What does it cost to align the spins of Ag²⁹⁺?

Ag²⁹⁺ (argon-like silver) has 18 electrons and a fixed nucleus, with H = Σᵢ(−½∇ᵢ² − 47/rᵢ) + W (continuum, nonrelativistic, atomic units), where W sums 1/rᵢⱼ over 153 pairs. Bound the lowest energy E(S) at total spin S = 0, 1, 3, 4, 5, 7, 8 and 9, and compare it with the ground state's, E₀.

Bounds, including those on the percentage cost of full polarization, are rounded outwards (lower ones down, upper ones up). Gaps and percentages come from the printed numbers.

The Hartree–Fock determinant [Ne] 3s² 3p⁶ ¹S gives E₀ ≤ −4611.0. A multiplet of spin S or more has a component with 9 + S electrons up and 9 − S down, which fill levels separately. Without W, shell n holds n² of each at −1104.5/n²:

S | up, by shell | down, by shell | Σ 1/(2n²) | E(S) ≥
0 | 1 + 4 + 4 | 1 + 4 + 4 | 22/9 | −5399.8
1 | 1 + 4 + 5 | 1 + 4 + 3 | 22/9 | −5399.8
3 | 1 + 4 + 7 | 1 + 4 + 1 | 22/9 | −5399.8
4 | 1 + 4 + 8 | 1 + 4 | 22/9 | −5399.8
5 | 1 + 4 + 9 | 1 + 3 | 19/8 | −5246.4
7 | 1 + 4 + 9 + 2 | 1 + 1 | 35/16 | −4832.2
8 | 1 + 4 + 9 + 3 | 1 | 67/32 | −4625.1
9 | 1 + 4 + 9 + 4 | 0 | 13/8 | −3589.7

This already excludes S = 9 for the ground state. Smearing the 18 electrons to Gaussians of width s lowers their repulsion, and their difference from a screening charge (charges q shaped like exp(−r²/a²)) has a positive Coulomb energy. Dropping that square gives Onsager's inequality W ≥ Σᵢu(rᵢ) − D, with u(r) = maxₛ[Σq erf(r/√(a² + s²))/r − 1/(√(2π)s)] and D = ΣΣqq′/√(π(a² + a′²)). That leaves independent electrons, whose lowest levels we add up. In −½∇² − 47/r + u with no condition on the spin, (q, a) = (1.9, 0.033), (6.6, 0.097), (9.4, 0.29) gives D ≤ 780.43 and, per electron, the lower bounds 1s² −969.78, 2s² −186.83, 2p⁶ −179.07, 3s² −68.55, 3p⁶ −65.58, so E₀ ≥ −3918.22 − 780.43 ≥ −4698.7.

Refitting the screening for each S, and taking a determinant of that spin, brackets each excitation energy:

S | determinant | E(S) ≤ | E(S) ≥ | E(S) − E₀
0 | [Ne] 3s² 3p⁶ | −4611.0 | −4698.7 | 0 to 87.7
1 | [Ne] 3s² 3p⁵ 3d | −4606.1 | −4693.7 | 0 to 92.6
3 | [Ne] 3s² 3p³ 3d³ | −4597.4 | −4683.6 | 0 to 101.3
4 | [Ne] 3s 3p³ 3d⁴ | −4590.4 | −4675.5 | 0 to 108.3
5 | 1s² 2s² 2p⁵ 3s 3p³ 3d⁵ | −4476.4 | −4556.2 | 54.8 to 222.3
7 | 1s² 2s² 2p³ 3s 3p³ 3d⁵ 4s 4p | −4188.7 | −4255.0 | 356.0 to 510.0
8 | 1s² 2s 2p³ 3s 3p³ 3d⁵ 4s 4p² | −4033.2 | −4092.1 | 518.9 to 665.5
9 | 1s 2s 2p³ 3s 3p³ 3d⁵ 4s 4p³ | −3081.4 | −3123.4 | 1487.6 to 1617.3

Here are the certificates for four of these rows. For S = 4, (q, a) = (1.8, 0.033), (6.9, 0.1), (9.2, 0.28) and D ≤ 789.98 (the unrounded sum of self-energies near 39.2, 190, 121 and cross terms near 133, 66.3, 241). For S = 5, (q, a) = (1.7, 0.032), (4.6, 0.089), (5.4, 0.19), (6.3, 0.32) and D ≤ 761.42 (the unrounded sum of self-energies near 36.0, 94.8, 61.2, 49.5 and cross terms near 93.3, 53.8, 37.6, 134, 98.5, 103). For S = 8, (q, a) = (1.6, 0.033), (3.1, 0.086), (8.4, 0.23), (4.9, 0.52) and D ≤ 593.21 (the unrounded sum of self-energies near 30.9, 44.6, 122, 18.4 and cross terms near 60.8, 65.3, 17.0, 120, 32.5, 81.7). For S = 9, (q, a) = (0.99, 0.042), (3, 0.095), (8.3, 0.23), (5.7, 0.53) and D ≤ 516.10 (the unrounded sum of self-energies near 9.31, 37.8, 119, 24.5 and cross terms near 32.3, 39.7, 12.0, 113, 35.8, 92.4). Lower bounds on the filled levels:

subshell | S = 4 | S = 5 | S = 8 | S = 9
1s | 1↑ 1↓ −970.26 | 1↑ 1↓ −974.31 | 1↑ 1↓ −995.54 | 1↑ −1013.59
2s | 1↑ 1↓ −185.93 | 1↑ 1↓ −187.82 | 1↑ −199.95 | 1↑ −205.87
2p | 3↑ 3↓ −178.24 | 3↑ 2↓ −180.58 | 3↑ −194.32 | 3↑ −201.58
3s | 1↑ −68.15 | 1↑ −68.50 | 1↑ −73.17 | 1↑ −75.08
3p | 3↑ −65.16 | 3↑ −65.57 | 3↑ −70.70 | 3↑ −72.89
3d | 4↑ −60.00 | 5↑ −60.47 | 5↑ −66.40 | 5↑ −68.63
4s | empty | empty | 1↑ −36.62 | 1↑ −37.31
4p | empty | empty | 2↑ −35.50 | 3↑ −36.27

So E(4) ≥ −3885.45 − 789.98 ≥ −4675.5, E(5) ≥ −3794.72 − 761.42 ≥ −4556.2, E(8) ≥ −3498.88 − 593.21 ≥ −4092.1 and E(9) ≥ −2607.22 − 516.10 ≥ −3123.4. As −4556.2 > −4611.0, every ground state of Ag²⁹⁺ has S ≤ 4. S = 4 is not excluded: its determinant is 20.6 above the best one, but its gap is 85.1. Between neighbouring rows the bounds prove E(4) < E(5), E(5) < E(7), E(7) < E(8) and E(8) < E(9).

Each gap, split by evaluating the steps in the determinant, against its exchange energy X (uncertified):

S | gap | smearing loss | dropped square | the rest | X | gap/X
0 | 87.7 | 39.8 | 47.2 | 0.7 | 98.2 | 0.89
1 | 87.6 | 39.7 | 47.2 | 0.7 | 98.5 | 0.89
3 | 86.2 | 38.6 | 47.0 | 0.6 | 100 | 0.86
4 | 85.1 | 38.3 | 46.0 | 0.8 | 102 | 0.83
5 | 79.8 | 35.7 | 43.6 | 0.5 | 99.6 | 0.80
7 | 66.3 | 29.5 | 36.3 | 0.5 | 92.1 | 0.72
8 | 58.9 | 26.0 | 32.4 | 0.5 | 90.6 | 0.65
9 | 42.0 | 15.8 | 25.7 | 0.5 | 79.5 | 0.53

From S = 0 to 9 the antiparallel pairs, which no Fermi hole keeps apart, go from 81 to 0, and the smearing loss from 41% to 20% of X. Full polarization costs between 32.2% and 34.5% of the total binding energy.